Building a superpotential for the cut-off Coulomb potential, one function at a time

In the continuum in three dimensions, H = −½∇² + V(r) in atomic units, with V(r) = −1/(r + 1). Bound the lowest level E with ℓ = 3 and with ℓ = 6 by factorizing H. Errors are relative to the binding energy.

Bounds are rounded outwards (lower ones down, upper ones up). Errors come from the printed numbers, unless stated otherwise.

For ℓ = 3 and any φ(r), let A = d/dr − 4/r + φ. On reduced radial functions H = ½A†A + L, where L = V + ½(φ′ + 8φ/r − φ²), so E ≥ inf L (Barta), as A†A ≥ 0. If the solution of Au = 0 has a finite norm and energy, it gives the upper bound ⟨L⟩. Maximizing inf L is a convex problem. Of 27 candidate terms, each step adds the one that does best and can be rounded and proved in interval arithmetic, with near ties going to the shorter formula. A few of the others, picked by rank, are compared with it, using unrounded and uncertified optima. The tables give each step's bounds, L at a few radii, and the time to round and prove the lower bound. Errors are measured from the middle of the node count's interval.

1. Alone, a constant leaves an error of 1.3%. Using 1/(50 + r) instead would make it 5.7 times as large, and using e^(−0.02r) instead would make it 7.3 times as large. With φ = 0.224, L = 0.896/r − 0.025088 − 1/(1 + r) ≥ −0.02795, tightest at r ≈ 18. Here u = r⁴ exp(−0.224r).
2. Adding e^(−0.1r) removes 92% of the error. That gain would be 99% as large with r/√(100 + r²), 87% with 1/(5 + r) and under 1% with 1/r. With φ = 0.2285 − 0.041e^(−0.1r), L = 0.914/r − 0.026106125 − 0.164e^(−0.1r)/r + 0.0114185e^(−0.1r) − 0.0008405e^(−0.2r) − 1/(1 + r) ≥ −0.027617, tightest at r ≈ 12 and 25. Here u = r⁴ exp(−0.2285r − 0.41e^(−0.1r)).
3. Adding r/√(25 + r²) removes 45% of the error. That gain would be 83% as large with r e^(−0.04r²), 25% with 1/(5 + r) and under 1% with 1/r. With φ = 0.18 − 0.03e^(−0.1r) + 0.0481r/√(25 + r²), L = 0.72/r − 0.0162 − 0.12e^(−0.1r)/r + 0.0069e^(−0.1r) − 0.00045e^(−0.2r) − 1/(1 + r) + 0.21645/√(25 + r²) − 0.008658r/√(25 + r²) + 0.001443r e^(−0.1r)/√(25 + r²) − 0.001156805r²/(25 + r²) − 0.02405r²/(25 + r²)^(3/2) ≥ −0.027604, tightest at r ≈ 11 and 21.
4. Adding 1/(10 + r) removes 96% of the error. That gain would be 97% as large with r/√(2500 + r²). With φ = 0.1702 − 0.0056e^(−0.1r) + 0.064696r/√(25 + r²) − 0.28482/(10 + r), φ′ = 0.00056e^(−0.1r) + 1.6174/(25 + r²)^(3/2) + 0.28482/(10 + r)² and L ≥ −0.02758876, tightest at r ≈ 7.5, 14 and 25.

A validated node count gives −0.0275881599 < E < −0.0275881598.
step | lower | error | upper | error | L(7) | L(14) | L(19) | L(27) | L(40) | time
1 | −0.02795 | 1.3% | −0.027573 | 0.055% | −0.02209 | −0.02775 | −0.02793 | −0.02762 | −0.02708 | 7 ms
2 | −0.027617 | 0.10% | −0.02758781 | 0.0013% | −0.026706 | −0.027611 | −0.027603 | −0.027613 | −0.027513 | 30 ms
3 | −0.027604 | 0.057% | −0.027588078 | 0.00030% | −0.027458 | −0.027597 | −0.027602 | −0.027585 | −0.027441 | 50 ms
4 | −0.02758876 | 0.0022% | −0.0275881587 | 4.2×10⁻⁶% | −0.02758801 | −0.02758875 | −0.02758854 | −0.02758871 | −0.02758446 | 0.1 s

Refitting without one term multiplies the final unrounded error by 760 (a constant), 28 (e^(−0.1r)), 46 (r/√(25 + r²)) and 25 (1/(10 + r)). At step 4 the dual optimum (uncertified), the lowest-energy distribution that these terms can't rule out, puts probabilities 0.031, 0.440 and 0.529 at r ≈ 7.51, 14.5 and 25.2. Its ⟨r⟩ ≈ 19.9 and ⟨V⟩ ≈ −0.0522 compare with the true 20.2 and −0.0521.

For ℓ = 6, L = V + ½(φ′ + 14φ/r − φ²).

1. Alone, a constant leaves an error of 0.29%. Using 1/(200 + r) instead would make it 11 times as large, and using e^(−0.005r) instead would make it 14 times as large. With φ = 0.1374, L = 0.9618/r − 0.00943938 − 1/(1 + r) ≥ −0.009812, tightest at r ≈ 51. Here u = r⁷ exp(−0.1374r).
2. Adding r/(100 + r²) removes 93% of the error. That gain would be 97% as large with r/√(2500 + r²). With φ = 0.139898 − 0.15r/(100 + r²), L = 0.979286/r − 0.009785725202 − 1/(1 + r) − 1.125/(100 + r²) + 0.0209847r/(100 + r²) + 0.13875r²/(100 + r²)² ≥ −0.0097858, tightest at r ≈ 46 and ∞. Here u = r⁷ (100 + r²)^(0.075) exp(−0.139898r).
3. Adding r/√(100 + r²) removes 90% of the error. That gain would be 98% as large with e^(−0.1r). With φ = 0.126 − 0.1307r/(100 + r²) + 0.0137564r/√(100 + r²), L = 0.882/r − 0.007938 − 1/(1 + r) + 0.103173/√(100 + r²) − 0.0017333064r/√(100 + r²) − 0.98025/(100 + r²) + 0.0164682r/(100 + r²) − 0.00009461927048r²/(100 + r²) − 0.00508023852r²/(100 + r²)^(3/2) + 0.122158755r²/(100 + r²)² ≥ −0.0097841, tightest at r ≈ 34 and 60.

A validated node count gives −0.00978391039 < E < −0.00978391038.
step | lower | error | upper | error | L(30) | L(40) | L(53) | L(69) | L(100) | time
1 | −0.009812 | 0.29% | −0.00978354 | 0.0038% | −0.009637 | −0.009785 | −0.009811 | −0.009786 | −0.009722 | 5 ms
2 | −0.0097858 | 0.019% | −0.0097839050 | 0.000055% | −0.0097715 | −0.0097850 | −0.0097855 | −0.0097845 | −0.0097839 | 40 ms
3 | −0.0097841 | 0.0019% | −0.00978391025 | 1.4×10⁻⁶% | −0.00978381 | −0.00978400 | −0.00978406 | −0.00978401 | −0.00978284 | 80 ms

At step 3 the dual optimum (uncertified), the lowest-energy distribution that these terms can't rule out, puts probabilities 0.25 and 0.75 at r ≈ 34.7 and 60.7. Its ⟨r⟩ ≈ 54.2 and ⟨V⟩ ≈ −0.0192 compare with the true 54.7 and −0.0192.

These factorizations alone put the excitation energy between 0.01780405 and 0.01780485.